Glauber dynamics of the Ising ferromagnet in a field on the square bilayer

Every site of the square bilayer (each site has 4 in-plane bonds and 1 interlayer bond) has a spin + or −. A configuration's weight has a factor 5/3 per in-plane bond with equal spins, 3/2 per interlayer bond with equal spins and 3 per +. At rate 1 each site is redrawn given the rest. Bound the generator's least nonzero decay rate Δ, for all large periodic systems whose sides are multiples of 6 cells.

All bounds and ranges are rounded outwards (lower limits down, upper ones up). The percentage width comes from the printed bounds.

Dobrushin's bound. A one-site difference between two coupled copies heals at rate 1. It spreads to a neighbour no faster than its influence, the total variation by which it changes that neighbour's law. So Δ ≥ 1 − Σ influence. Throughout, outside neighbours are treated as independent, even if shared or adjacent, which only adds cases. A site's law, as one neighbour (the partner) changes, with one row for each value of its odds:
other neighbours | odds +:− without the partner | P(+) if the partner is +, − | influence (decimals rounded up)
in-plane bond:
in-plane +++, interlayer + | 125:6 | 625/643, 25/27 | 800/17361
in-plane +++, interlayer − | 250:27 | 1250/1331, 50/59 | 0.0917
in-plane ++−, interlayer + | 15:2 | 25/27, 9/11 | 32/297
in-plane ++−, interlayer − | 10:3 | 50/59, 2/3 | 32/177
in-plane +−−, interlayer + | 27:10 | 9/11, 81/131 | 288/1441
in-plane +−−, interlayer − | 6:5 | 2/3, 18/43 | 32/129
in-plane −−−, interlayer + | 243:250 | 81/131, 729/1979 | 0.2500
in-plane −−−, interlayer − | 54:125 | 18/43, 162/787 | 0.2128
interlayer bond:
in-plane ++++ | 625:27 | 625/643, 1250/1331 | 0.0329
in-plane +++− | 25:3 | 25/27, 50/59 | 125/1593
in-plane ++−− | 3:1 | 9/11, 2/3 | 5/33
in-plane +−−− | 27:25 | 81/131, 18/43 | 1125/5633
in-plane −−−− | 243:625 | 729/1979, 162/787 | 0.1626
With the largest influences rounded up, 1 − (4·1/4 + 1·0.1998) is about −0.20, so it fails.

Pairs. Minus the generator is a sum H of projectors hₓ = 1 − (conditional average over site x), which commute unless adjacent, so H² ≥ H + Σ{h,h′} over bonds. Also {h,h′} ≥ −c(h + h′), with c the two sites' maximal correlation given the rest. The largest distinct values:
bond | their odds without each other | joint weights | c²
in-plane | 243:250, 243:250 | [[59049,36450], [36450,62500]] | 0.0625
interlayer | 27:25, 27:25 | [[729,450], [450,625]] | 253125²/(1179·1075·1179·1075) = 0.0399
So the largest c on each bond equals the largest influence, and this gains nothing on Dobrushin.

The coefficient of h may depend on the other sites, which h leaves alone. An exact check shows {h,h′} + ah + a′h′ ≥ 0 with these a, listed by the site's odds without its partner, for partner +, −:
in-plane bond: 125:6 → 0.185, −0.017; 250:27 → 0.229, −0.001; 243:250 → 0.412, 0.124; 15:2 → 0.243, 0.006; 27:10 → 0.336, 0.046; 54:125 → 0.461, 0.205; 10:3 → 0.3, 0.041; 6:5 → 0.387, 0.12
interlayer bond: 625:27 → 0.158, −0.02; 25:3 → 0.186, −0.001; 27:25 → 0.347, 0.075; 243:625 → 0.4, 0.078; 3:1 → 0.214, 0.042
Over its bonds, a site's a add up, for example, to 2·0.006 + 2·0.336 + 0.214 = 0.898 amid in-plane ++−−, interlayer +; −0.001 + 3·0.3 − 0.001 = 0.898 amid in-plane +++−, interlayer −; 2·0.041 + 2·0.387 + 0.042 = 0.898 amid in-plane ++−−, interlayer −; 0.412 + 3·0.046 + 0.347 = 0.897 amid in-plane +−−−, interlayer +; 0.461 + 3·0.12 + 0.075 = 0.896 amid in-plane +−−−, interlayer −; 4·0.124 + 0.4 = 0.896 amid in-plane −−−−, interlayer +; 4·0.205 + 0.078 = 0.898 amid in-plane −−−−, interlayer −. The largest possible sum is 0.898, so Δ ≥ 0.102.

Clusters. A semidefinite program shares the products in H² among the bonds and the connected sets of k sites, so that each set's Σb{h,h′} + Σah is ≥ 0 for every boundary. Then Δ ≥ 1 − Σa, summed over the sets that contain a site.
k | shapes | boundary cases | Δ ≥ (each a constant) | Δ ≥ (each a depends on the neighbours) | unknowns in the latter | seconds
2 | 2 | 51 | fails (≈ −0.20) | 0.105 | 26 | 0.03
3 | 2 | 427 | fails (≈ −0.15) | 0.180 | 107 | 0.7
4 | 7 | 4042 | fails (≈ −0.10) | 0.270 | 299 | 53
Without the positive products of non-neighbours, k = 4 gives 0.144.

Upper bound. Δ ≤ ⟨H²⟩/⟨H⟩ for any test function. Take Σεₓuₓ, with u = 1, −1 on +, − and ε of one sign. With dₓ = hₓuₓ, the ratio is 1 + 2Σ_bonds Re(ε*ε′)⟨dd′⟩/Σ_sites |ε|²⟨d²⟩. Each average lies between its extremes over all boundary conditions of a surrounding patch:
patch | ⟨d²⟩ | ⟨dd′⟩ in-plane | ⟨dd′⟩ interlayer | Δ ≤
10 sites (0.03 s) | 0.135 to 0.655 | −0.133 to −0.007 | −0.105 to −0.005 | 0.950
14 sites (0.06 s) | 0.137 to 0.432 | −0.0865 to −0.0074 | −0.0577 to −0.0054 | 0.919
20 sites (1 s) | 0.138 to 0.291 | −0.0341 to −0.0076 | −0.021 to −0.0055 | 0.877
Per cell, the last is 1 + (−8·0.0076 − 2·0.0055)/(2·0.291). So 0.270 ≤ Δ ≤ 0.877, a width of 69% of the upper bound.